18 electrons with spin and two valleys in a two-dimensional parabolic dot

N = 18 electrons with spin and two valleys have H = Σ½(pᵢ² + rᵢ²) + ΣV(rᵢⱼ) on ℝ², in oscillator units, with V = 10/r for each of 153 pair distances r. E is the ground-state energy.

Bounds are rounded outwards (lower ones down, upper ones up), and the constants in the Onsager bound in the safe direction. Gaps come from the printed numbers.

Filling shells gives 4 × 1 + 8 × 2 + 6 × 3 = 38 for V = 0, of which 37 is internal. Keeping fractions x of the internal kinetic energy and y of the trap leaves 37√(xy).

Tangent: convexity in r² gives 1/r ≥ 3/(2 × 5.7) − r²/(2 × 5.7³). Over 153 pairs that uses 18 × 10/5.7³ = 0.97196 of the trap, so E ≥ 1 + 37√0.02804 + 2295/5.7, at least 409.82.

Pairs: give them 0.9 of the kinetic energy and 0.99 of the trap, as 1.8p²/18 + 0.99r²/36 + 10/r each. Its levels are certified to be at least 2.7384 if even and 2.7415 if odd, and the Young diagram [4⁴,2] allows the most even pairs, (153 − 7)/2 = 73. So E ≥ 1 + 37√(0.1 × 0.01) + 73 × 2.7384 + 80 × 2.7415 ≥ 421.39. Giving them everything, as Hall and Post do, yields 422.43, which is better.

Onsager: centre a countercharge 18 on the centre of mass, ρ = 0, with surface density ∝ √(7.55² − ρ²). In the plane its potential is at least 13.5π(1 − ρ²/114.005)/7.55, and its self-energy is 97.2π/7.55. Spreading each electron on a sphere of radius 7.55/√54 costs at most √54/7.55. As field energy is positive, ΣV + 0.985469 × ½Σρᵢ² ≥ 10 × (60.6681 − 17.5196) up to rounding, so E ≥ 1 + 37√0.014531 + 431.4850, at least 436.94.

From above, average the C(12, 6) determinants of least quanta at internal frequency Ω. By relative quanta q, with 1/r in units of √(πΩ/2):
q | pairs | ⟨1/r⟩ | product
0 | 3789/88 | 1 | 43.057
1 | 1395/22 | 1/2 | 31.705
2 | 1125/44 | 1/2 | 12.784
3 | 405/22 | 3/8 | 6.903
4 | 225/88 | 3/8 | 0.959
The sum is 95.408, so the energy is 1 + 18.5(Ω + 1/Ω) + 1195.762√Ω, and Ω = 0.1 gives E ≤ 565.99.

Relative to the shift 565.99 − 38, the gaps are 30% for the tangent, 27% for pairs and 24% for Onsager, so 436.94 ≤ E ≤ 565.99.

For other N:
N | free | tangent point | tangent bound | radius | Onsager | Ω | upper
9 | 14 | 4.5 | 122.44 | 6 | 115.66 | 0.11 | 170.37
17 | 35 | 5.6 | 371.36 | 7.4 | 392.70 | 0.1 | 513.22
19 | 41 | 5.8 | 449.71 | 7.7 | 483.07 | 0.1 | 620.87
36 | 104 | 7.15 | 1335.34 | 9.5 | 1546.43 | 0.08 | 1842.89